Temple and Schur bounds for Mn₃Cr as a cubane

Sites 1, 2, 3 are Mn²⁺ (s = 5/2); site 4 is Cr³⁺ (s = 3/2). H = Σ J Sᵢ·Sⱼ over 6 bonds (model values, cm⁻¹):
J = 9 on 2–4, 3–4
J = 8 on 1–4
J = 6 on 1–2, 2–3
J = 4 on 1–3
Bound E(S), the lowest energy of total spin S, and find the ground state's spin.

Bounds are rounded outwards (lower ones down, upper ones up), and the squared elements w and the terms of Schur's sum are rounded up. Errors and differences come from the printed numbers.

With S(…) summing spins, H is H₀ = 4 S₁·S₃ + 6 S(1,3)·S₂ + 9 S(1,2,3)·S₄ plus V = −S₁·S₄. If S(1,3) and S(1,2,3) have spins a and b, H₀ has Kambe's levels ε = −a(a+1) − 1.5 b(b+1) + 4.5 S(S+1) − 78.125. Also −S₁·S₄ ≥ −(5/2)×(3/2) = −3.75.

By Weyl, a sector's nth level is at least its nth ε − 3.75; ρ is this bound for n = 2. Its first Kambe state has ⟨H⟩ = η ≥ E, where each bond of V adds J × projection factors × the dot product of the groups it joins. V's squared elements w to other states follow from 6j symbols, and only nonzero ones are listed. Temple gives E ≥ η − Σw/(ρ − η) if η < ρ. The Schur complement gives E ≥ L if L < ρ and Σ w/(ε − 3.75 − L) ≤ η − L.

S = 1, 12 multiplets: (a, b) = (5, 5/2) at ε = −112.25, (4, 5/2) at −102.25, (4, 3/2) at −94.75, (3, 5/2) at −94.25, …
  η = −112.25 − 1×(6/7)×(−21/4) = −107.75, and ρ = −106.
  To (4, 5/2) at −102.25: w = 11/16 = 0.6875
  To (4, 3/2) at −94.75: w < 0.9167
  Temple: E ≥ −107.75 − 1.6042/1.75 ≥ −108.667.
  Schur: L = −108.163 works, as 0.6875/2.163 + 0.9167/9.663 ≤ 0.3179 + 0.0949 = 0.4128 ≤ 0.413.

S = 2, 17 multiplets: (a, b) = (5, 7/2) at ε = −104.75, (4, 7/2) at −94.75, (5, 5/2) at −94.25, (3, 7/2) at −86.75, …
  η = −104.75 − 1×(37/63)×(−27/4) = −1411/14, between −100.78572 and −100.78571, and ρ = −98.5.
  To (4, 7/2) at −94.75: w < 0.7347
  To (5, 5/2) at −94.25: w < 0.91837
  To (4, 5/2) at −84.25: w < 1.1225
  Temple: E ≥ −100.78572 − 2.77557/2.28571 ≥ −102.001.
  Schur: L = −101.394 works, as 0.7347/2.894 + 0.91837/3.394 + 1.1225/13.394 ≤ 0.25388 + 0.27059 + 0.08381 = 0.60828 ≤ 0.60828.

S = 0, 4 multiplets: (a, b) = (4, 3/2) at ε = −103.75, (3, 3/2) at −95.75, (2, 3/2) at −89.75, (1, 3/2) at −85.75.
  η = −103.75 − 1×(−15/4) = −100, and ρ = −99.5.
  To (3, 3/2) at −95.75: w < 2.679
  Temple: E ≥ −100 − 2.679/0.5 ≥ −105.358.
  Schur: L = −101.406 works, as 2.679/1.906 ≤ 1.4056 ≤ 1.406.

Diagonalization certifies −107.901647 ≤ E(1) ≤ −107.901646. Errors from that upper end, relative to η − E ≈ −107.75 + 107.901646 = 0.151646, with Schur and Ritz keeping the lowest Kambe states exactly:
  Weyl: ≥ −116 (5340%)
  Temple: ≥ −108.667 (505%)
  1 state: ≥ −108.163 (172%), ≤ −107.75 (100%)
  2 states: ≥ −107.949 (31%), ≤ −107.830 (47%)
  3 states: ≥ −107.9028 (0.76%), ≤ −107.8979 (2.5%)
  5 states: ≥ −107.90218 (0.35%), ≤ −107.8992 (1.6%)
  9 states: ≥ −107.901651 (<0.01%), ≤ −107.901606 (0.026%)
Second-order perturbation theory, −107.75 − 0.6875/10 − 0.9167/17.5 ≈ −107.871, is too high by 20% of η − E.

For other spins Weyl gives E(3) ≥ −95 from (5, 9/2), E(4) ≥ −75.5 from (5, 11/2), E(5) ≥ −50 from (5, 13/2), and no less for the rest. So S = 1 is lowest, by between −101.406 + 107.901646 = 6.495646 and −100.78571 + 107.901647 = 7.115937 cm⁻¹.